The spatial extent of HSGa from density matrices under an energy cap

HSGa lies in the yz plane, with z pointing from S to Ga and H on the +y side. It has S–H = 1.36 Å, S–Ga = 2.33 Å and ∠HSGa = 90°. Ĥ is the Coulomb Hamiltonian of 8 electrons (40 more are frozen) in 8 orbitals: 16a′² 17a′² 6a″² 18a′² of Hartree–Fock (RHF) in cc-pVDZ, and the 4 virtual combinations closest to the STO-3G space. Its rounded integrals define a finite-basis problem, not the continuum one. Energies are in mEh, with totals counted from E(RHF) = −2321.369 Eh. The Fock levels are 16a′ −528 (48% on S), 17a′ −477 (55% on S), 6a″ −360 (93% on S), 18a′ −316 (63% on Ga), 19a′ 119 (98% on Ga), 7a″ 130 (93% on Ga), 20a′ 300 (69% on Ga) and 21a′ 419 (51% on S). Percentages are uncertified weights of orbitals on atoms and, below, of vectors in excitations i → a of the RHF determinant (only the largest are listed).

ψ is the lowest of 924 ¹A′ states (in Cs), and A is the spatial extent, Σr² over the 8 active electrons, about the centre of nuclear charge (in a₀²). Operators are projected on these states. Enclose ⟨A⟩ in ψ by semidefinite programs over the 616 elements of the one- and two-electron density matrices, given the electron number N, the spin S and an upper bound U on the energy. Bounds are rounded outwards. Widths are taken from the printed bounds; other table entries, intermediate steps and diagnostics use unrounded values.

The one-electron matrix of A has the rounded eigenvalues 5.54, 9.41, 9.57, 11.33, 13.02, 13.33, 15.08, 17.5. Filling the unrounded ones from either end with 4 pairs gives A₋ = 71.7 ≤ A ≤ A₊ = 117.9. Shell by shell, RHF gives 2×11.646 (16a′) + 2×12.782 (17a′) + 2×12.824 (6a″) + 2×14.616 (18a′) ≈ 103.74. Every state has ⟨O†O⟩ ≥ 0 for O ~ aa (D), a†a† (Q) and a†a (G), and ⟨O†O + OO†⟩ ≥ 0 for aaa (T1). For O ~ a†a that keep its spin and spatial symmetry, the eigenstate ψ also obeys 16 Brillouin equations ⟨[Ĥ, O]⟩ = 0 (B) and, being the lowest, stability, ⟨[O†, [Ĥ, O]]⟩ ≥ 0 (St). So ⟨A⟩ lies between the extremes of A over all density matrices that pass these tests and have ⟨Ĥ⟩ ≤ U; no gap is needed. With U = −48.18, from full CI, verified dual solutions give these intervals, whose widths are in units of 0.610, the distance from RHF's 103.738 to the uncertified true 103.128:
conditions | largest block | seconds | energy ≥ | ⟨A⟩ | width
D and occupations ≤ 2 | 24 | 0.90 | −1646 | [76.5, 117.8] | 68
DQ | 24 | 1.1 | −724 | [87.5, 108.4] | 34
DQG | 40 | 2.9 | −57.0 | [101.1, 104.8] | 6.1
DQG + B | 40 | 3.0 | −57.0 | [102.2, 103.6] | 2.3
DQG + T1 | 94 | 11 | −51.5 | [101.9, 104.2] | 3.8
DQG + T1 + B | 94 | 11 | −51.5 | [102.64, 103.42] | 1.3

B removes 62% of the DQG width. It cannot raise the energy bound, since the relaxed set is closed under orbital rotations. T1 takes the distance from that bound to U from 8.82 to 3.32, for which a square-root law predicts a width of 3.7×√(3.32/8.82) ≈ 2.3; it is 2.3. Keeping occupations between 0 and 2, DQG + B gives [101.9, 103.6] without D, [101.8, 103.7] without Q and [88.8, 104.7] without G.

On states of this N and S, with the squares O†O sorted by O's spin, the DQG certificates read, with rounded multipliers, A − 101.1 ⪰ 0.105(U − Ĥ) + squares, whose mean in ψ includes 47% from singlet G, 31% from triplet G and 13% from singlet Q; and 104.8 − A ⪰ 0.0981(U − Ĥ) + squares, whose mean in ψ includes 49% from singlet G, 32% from triplet G and 10% from singlet Q. DQG's extreme one-electron density matrices (uncertified) differ most in:
element | of A | at the minimum | in ψ | at the maximum
17a′–20a′ | 3.76 | −0.134 | −0.027 | 0.094
6a″–7a″ | 0.8 | −0.120 | −0.050 | −0.013
18a′–20a′ | 1.23 | −0.079 | −0.018 | 0.027
16a′–21a′ | 2.08 | −0.047 | 0.004 | 0.055
The minimum has |⟨[Ĥ, O]⟩| = 140 for the rotation of 17a′ into 20a′, and a violated doublet T1 condition, led by a(17a′) a(18a′) a(20a′). The maximum has |⟨[Ĥ, O]⟩| = 140 for the rotation of 17a′ into 20a′, and a violated doublet T1 condition, led by a(16a′) a(18a′) a(20a′).

Looser caps give these intervals, beside the extremes over genuine states under the same cap:
cap U | all ¹A′ states (uncertified) | DQG | DQG + B | DQG + B + St
none | – | [71.7, 117.9] | [78.5, 111.4] | [86.6, 106.8]
0 (RHF) | [98.8, 107.1] | [98.2, 107.4] | [100.6, 104.2] | [100.6, 104.2]
−46.0 (CISD) | [102.2, 104.0] | [100.9, 105.0] | [102.1, 103.6] | [102.1, 103.6]
−48.18 (full CI) | [103.07, 103.18] | [101.1, 104.8] | [102.2, 103.6] | [102.2, 103.6]

Under the RHF and CISD caps, DQG + B gives a narrower interval than perfect knowledge of which density matrices belong to states would. With no cap, B and St leave 44% of DQG's interval, and B alone 71%. The RHF value, 103.738, is first excluded by DQG + B, and DQG + T1 + B proves that correlation in this space lowers ⟨A⟩ by 0.31 to 1.10 a₀².